From DQG towards DQG+T1+T2, one inequality at a time: chloroallene (H₂CCCHCl) with its H1–C1–C3–Cl dihedral at 55°, (6e, 6o)

The model geometry is Cs, with these bond lengths in Å: C1–C2 1.29; C2–C3 1.29; C3–Cl 1.75; C1–H1, C1–H2 1.08; C3–H3 1.07. Angles: C1–C2–C3 180°, Cl–C3–C2 122°, H1–C1–C2 122°, H3–C3–C2 125°. Dihedrals: H1–C1–C3–Cl −90°, H3–C3–C1–H1 90°. From there the two halves turn rigidly about C1–C3, until the dihedral H1–C1–C3–Cl is 55°. H is the Coulomb Hamiltonian of 6 electrons in the 6 natural orbitals of a singlet CASSCF/6-31G solution, with 16 inner orbitals kept full. This finite model is defined by its integrals in double precision, and its lower bounds say nothing about the continuum.

Orbitals (main atomic weights):
1: σ(C1–C2); C1 2p 39%, C2 2p 26%, C2 2s 23%
2: π(C–C); C2 2p 48%, C1 2p 33%
3: π(C2–C3); C2 2p 44%, C3 2p 36%
4: π*(C–C); C2 2p 50%, C3 2p 29%
5: π*(C–C); C2 2p 49%, C1 2p 33%
6: σ*(C1–C2); C2 2s 36%, C1 2p 26%, C1 2s 23%

The determinant Φ with occupations |222000⟩ lies at −574.6707 hartree. E is H's lowest singlet eigenvalue, in millihartree (mEh) from there, and −E will be called the correlation energy. Starting from the DQG lower bound, how much does each short violated inequality of type T1 or T2 buy?

Energy bounds are rounded outwards (lower ones down, upper ones up). The gaps and percentages that follow come from the printed numbers.

⟨H⟩ is linear in the one- and two-electron density matrices (the moments), so its minimum under conditions that every state obeys is a lower bound, here certified in interval arithmetic. The minimizing moments are called the optimum. With annihilators a, occupations n = a†a and their total N, ⟨B†B⟩ ≥ 0 for any linear combination B of monomials aa (D), a†a† (Q) or a†a (G). For aaa (T1) or a†aa (T2), the three-electron terms cancel in ⟨B†B + BB†⟩ ≥ 0. The moments are spin-invariant, and obey the sum rules ⟨X(N − 6)⟩ = ⟨XS_z⟩ = 0 for X = 1 or a†a.

Full CI (175 singlet functions) gives a state Ψ with the leading weights |222000⟩ 0.909, |211110⟩ 0.028, |220200⟩ 0.025, |202020⟩ 0.011, |112011⟩ 0.0051, |202200⟩ 0.0043 and occupations 1.983, 1.928, 1.903, 0.099, 0.071, 0.017. Ψ proves E ≤ −88.3994 and is numerically exact, so a lower bound's gap to that is its own slack. DQG gives E ≥ −94.50, a gap of 6.9% of the correlation energy, and DQG+T1+T2 gives E ≥ −88.5369 (0.16%, in 1.2 s). Each step below finds a few monomials that expose a violation in the last optimum, imposes the condition on all their combinations (a small block of its matrix), and minimizes again. Progress is given as a share of the way from DQG to DQG+T1+T2. Moments are uncertified, and those of the DQG optimum include the occupations 1.980, 1.925, 1.891, 0.109, 0.075, 0.020.

Step 1. The optimum violates T1 on orbitals 1 [σ(C1–C2)], 3 [π(C2–C3)], 4 [π*(C–C)] and 6 [σ*(C1–C2)]. Take B₁ = a₆↓a₆↑a₃↑ and B₂ = a₆↑a₄↓a₁↑ (braces are anticommutators).
rounded mean of | Ψ | DQG
{B₁†, B₁} = n₃↑n₆↑n₆↓ + (1−n₃↑)(1−n₆↑)(1−n₆↓) = 1 − n₃↑ − n₆↑ − n₆↓ + n₃↑n₆↑ + n₃↑n₆↓ + n₆↑n₆↓ | 0.0488 | 0.0522
{B₂†, B₂} = n₁↑n₄↓n₆↑ + (1−n₁↑)(1−n₄↓)(1−n₆↑) | 0.0019 | 0.0000
{B₁†, B₂} = −[n₆↑ + (1−n₆↑)]a†₃↑a†₆↓a₄↓a₁↑ = −a†₃↑a†₆↓a₄↓a₁↑ | −0.0069 | −0.0096
In the last column B₂ has a mean square of about zero, which by Cauchy–Schwarz leaves no room for such a cross term. For B = B₁ + 4B₂, ⟨B†B + BB†⟩ = 0.0522 + 16×0.0000 − 8×0.0096 = −0.0246, against 0.0240 in Ψ. Then E ≥ −94.43, up by 0.07, and 1.2% of the way.

Step 2. The optimum violates T1 on orbitals 2 [π(C–C)], 3 [π(C2–C3)] and 4, 5 [π*(C–C)]. Take B₁ = a₄↓a₄↑a₂↑ and B₂ = a₅↑a₄↓a₃↑.
rounded mean of | Ψ | after step 1
{B₁†, B₁} = n₂↑n₄↑n₄↓ + (1−n₂↑)(1−n₄↑)(1−n₄↓) = 1 − n₂↑ − n₄↑ − n₄↓ + n₂↑n₄↑ + n₂↑n₄↓ + n₄↑n₄↓ | 0.0402 | 0.0456
{B₂†, B₂} = n₃↑n₄↓n₅↑ + (1−n₃↑)(1−n₄↓)(1−n₅↑) | 0.0150 | 0.0107
{B₁†, B₂} = −[n₄↓ + (1−n₄↓)]a†₂↑a†₄↑a₅↑a₃↑ = −a†₂↑a†₄↑a₅↑a₃↑ | −0.0219 | −0.0246
In the last column the cross term's size exceeds the Cauchy–Schwarz limit √(0.0456×0.0107) = 0.0221. For B = B₁ + 2B₂, ⟨B†B + BB†⟩ = 0.0456 + 4×0.0107 − 4×0.0246 = −0.0100, against 0.0126 in Ψ. Then E ≥ −94.32, up by 0.11, and 3.0% of the way.

Step 3. The optimum violates T1 on orbitals 1 [σ(C1–C2)], 3 [π(C2–C3)], 4 [π*(C–C)] and 6 [σ*(C1–C2)]. Take B₁ = a₄↑a₁↓a₁↑ and B₂ = a₆↑a₃↓a₁↑.
rounded mean of | Ψ | after step 2
{B₁†, B₁} = n₁↑n₁↓n₄↑ + (1−n₁↑)(1−n₁↓)(1−n₄↑) = 1 − n₁↑ − n₁↓ − n₄↑ + n₁↑n₁↓ + n₁↑n₄↑ + n₁↓n₄↑ | 0.0493 | 0.0512
{B₂†, B₂} = n₁↑n₃↓n₆↑ + (1−n₁↑)(1−n₃↓)(1−n₆↑) | 0.0019 | −0.0003
{B₁†, B₂} = [n₁↑ + (1−n₁↑)]a†₁↓a†₄↑a₆↑a₃↓ = a†₁↓a†₄↑a₆↑a₃↓ | 0.0069 | 0.0096
The last column's −0.0003 for B₂ is already impossible, and the cross term makes it worse. For B = B₁ − 4B₂, ⟨B†B + BB†⟩ = 0.0512 − 16×0.0003 − 8×0.0096 = −0.0304, against 0.0245 in Ψ. Then E ≥ −94.23, up by 0.09, and 4.5% of the way.

Step 4. The optimum violates T2 on orbitals 1 [σ(C1–C2)], 4, 5 [π*(C–C)] and 6 [σ*(C1–C2)]. Take B₁ = a†₅↓a₆↑a₁↑ and B₂ = a†₄↓a₆↑a₁↑.
rounded mean of | Ψ | after step 3
{B₁†, B₁} = n₁↑(1−n₅↓)n₆↑ + (1−n₁↑)n₅↓(1−n₆↑) = n₅↓ − n₁↑n₅↓ + n₁↑n₆↑ − n₅↓n₆↑ | 0.0010 | 0.0011
{B₂†, B₂} = n₁↑(1−n₄↓)n₆↑ + (1−n₁↑)n₄↓(1−n₆↑) | 0.0011 | 0.0003
{B₁†, B₂} = −[n₁↑n₆↑ − (1−n₁↑)(1−n₆↑)]a†₄↓a₅↓ = (1 − n₁↑ − n₆↑)a†₄↓a₅↓ | 0.0002 | 0.0024
In the last column the cross term's size exceeds the Cauchy–Schwarz limit √(0.0011×0.0003) = 0.0006. For B = B₁ − B₂, ⟨B†B + BB†⟩ = 0.0011 + 0.0003 − 2×0.0024 = −0.0034, against 0.0017 in Ψ. Then E ≥ −94.11, up by 0.12, and 6.5% of the way.

Step 5. The optimum violates T1 on orbitals 1 [σ(C1–C2)], 5 [π*(C–C)] and 6 [σ*(C1–C2)]. Take B₁ = a₆↑a₅↑a₁↓ and B₂ = a₆↑a₅↓a₁↑.
rounded mean of | Ψ | after step 4
{B₁†, B₁} = n₁↓n₅↑n₆↑ + (1−n₁↓)(1−n₅↑)(1−n₆↑) = 1 − n₁↓ − n₅↑ − n₆↑ + n₁↓n₅↑ + n₁↓n₆↑ + n₅↑n₆↑ | 0.0029 | 0.0004
{B₂†, B₂} = n₁↑n₅↓n₆↑ + (1−n₁↑)(1−n₅↓)(1−n₆↑) | 0.0019 | 0.0001
{B₁†, B₂} = [n₆↑ + (1−n₆↑)]a†₁↓a†₅↑a₅↓a₁↑ = a†₁↓a†₅↑a₅↓a₁↑ | 0.0010 | 0.0027
In the last column the cross term's size exceeds the Cauchy–Schwarz limit √(0.0004×0.0001) = 0.0002. For B = B₁ − B₂, ⟨B†B + BB†⟩ = 0.0004 + 0.0001 − 2×0.0027 = −0.0049, against 0.0028 in Ψ. Then E ≥ −94.06, up by 0.05, and 7.4% of the way.

Step 6. The optimum violates T1 on orbitals 3 [π(C2–C3)] and 4, 5 [π*(C–C)]. Take B₁ = a₅↓a₅↑a₃↑ and B₂ = a₄↓a₄↑a₃↑.
rounded mean of | Ψ | after step 5
{B₁†, B₁} = n₃↑n₅↑n₅↓ + (1−n₃↑)(1−n₅↑)(1−n₅↓) = 1 − n₃↑ − n₅↑ − n₅↓ + n₃↑n₅↑ + n₃↑n₅↓ + n₅↑n₅↓ | 0.0389 | 0.0419
{B₂†, B₂} = n₃↑n₄↑n₄↓ + (1−n₃↑)(1−n₄↑)(1−n₄↓) | 0.0098 | 0.0056
{B₁†, B₂} = [n₃↑ + (1−n₃↑)]a†₅↑a†₅↓a₄↓a₄↑ = a†₅↑a†₅↓a₄↓a₄↑ | 0.0161 | 0.0179
In the last column the cross term's size exceeds the Cauchy–Schwarz limit √(0.0419×0.0056) = 0.0153. For B = B₁ − 2B₂, ⟨B†B + BB†⟩ = 0.0419 + 4×0.0056 − 4×0.0179 = −0.0073, against 0.0137 in Ψ. Then E ≥ −94.03, up by 0.03, and 7.9% of the way.

Step 7. The optimum violates T1 on orbitals 2 [π(C–C)], 3 [π(C2–C3)] and 4 [π*(C–C)]. Take B₁ = a₄↑a₂↓a₂↑, B₂ = a₄↑a₃↑a₂↓ and B₃ = a₄↑a₃↓a₃↑.
rounded mean of | Ψ | after step 6
{B₁†, B₁} = n₂↑n₂↓n₄↑ + (1−n₂↑)(1−n₂↓)(1−n₄↑) = 1 − n₂↑ − n₂↓ − n₄↑ + n₂↑n₂↓ + n₂↑n₄↑ + n₂↓n₄↑ | 0.0391 | 0.0422
{B₂†, B₂} = n₂↓n₃↑n₄↑ + (1−n₂↓)(1−n₃↑)(1−n₄↑) | 0.0169 | 0.0166
{B₃†, B₃} = n₃↑n₃↓n₄↑ + (1−n₃↑)(1−n₃↓)(1−n₄↑) | 0.0098 | 0.0065
{B₁†, B₂} = −[n₂↓n₄↑ − (1−n₂↓)(1−n₄↑)]a†₂↑a₃↑ = (1 − n₂↓ − n₄↑)a†₂↑a₃↑ | −0.0084 | −0.0083
{B₁†, B₃} = [n₄↑ + (1−n₄↑)]a†₂↑a†₂↓a₃↓a₃↑ = a†₂↑a†₂↓a₃↓a₃↑ | 0.0162 | 0.0169
{B₂†, B₃} = −[n₃↑n₄↑ − (1−n₃↑)(1−n₄↑)]a†₂↓a₃↓ = (1 − n₃↑ − n₄↑)a†₂↓a₃↓ | 0.0011 | 0.0026
For B = B₁ + B₂ − 2B₃, the last column gives ⟨B†B + BB†⟩ = 0.0422 + 0.0166 + 4×0.0065 − 2×0.0083 − 4×0.0169 − 4×0.0026 = −0.0098, against 0.0092 in Ψ. Then E ≥ −94.00, up by 0.03, and 8.4% of the way.

Step 8. The optimum violates T1 on orbitals 1 [σ(C1–C2)], 2 [π(C–C)] and 6 [σ*(C1–C2)]. Take B₁ = a₆↓a₂↑a₁↑ and B₂ = a₆↑a₂↓a₁↑.
rounded mean of | Ψ | after step 7
{B₁†, B₁} = n₁↑n₂↑n₆↓ + (1−n₁↑)(1−n₂↑)(1−n₆↓) = 1 − n₁↑ − n₂↑ − n₆↓ + n₁↑n₂↑ + n₁↑n₆↓ + n₂↑n₆↓ | 0.0028 | 0.0014
{B₂†, B₂} = n₁↑n₂↓n₆↑ + (1−n₁↑)(1−n₂↓)(1−n₆↑) | 0.0017 | 0.0008
{B₁†, B₂} = [n₁↑ + (1−n₁↑)]a†₂↑a†₆↓a₆↑a₂↓ = a†₂↑a†₆↓a₆↑a₂↓ | 0.0010 | 0.0020
In the last column the cross term's size exceeds the Cauchy–Schwarz limit √(0.0014×0.0008) = 0.0011. For B = B₁ − B₂, ⟨B†B + BB†⟩ = 0.0014 + 0.0008 − 2×0.0020 = −0.0018, against 0.0025 in Ψ. Then E ≥ −93.98, up by 0.02, and 8.7% of the way.

Some later steps, taken in the same way:
step | type | the block's lowest eigenvalue | E ≥ | of the way | gap over −E
10 | T2 | −0.0015 | −93.84 | 11% | 6.2%
15 | T1 | −0.00072 | −93.34 | 19% | 5.6%
20 | T1 | −0.00075 | −93.00 | 25% | 5.2%
30 | T1 | −0.00049 | −92.71 | 30% | 4.9%
40 | T1 | −0.0010 | −92.12 | 40% | 4.2%

At step 10, withdrawing the block of step 1, 2, 3, 4, 5, 6, 7 or 8 would cost 0.35, 0.05, 0.13, 0.05, 0.01, under 0.01, 0.06 or 0.01 mEh. After step 40, the whole matrices still have an eigenvalue of −0.0033 in T1 and −0.0049 in T2.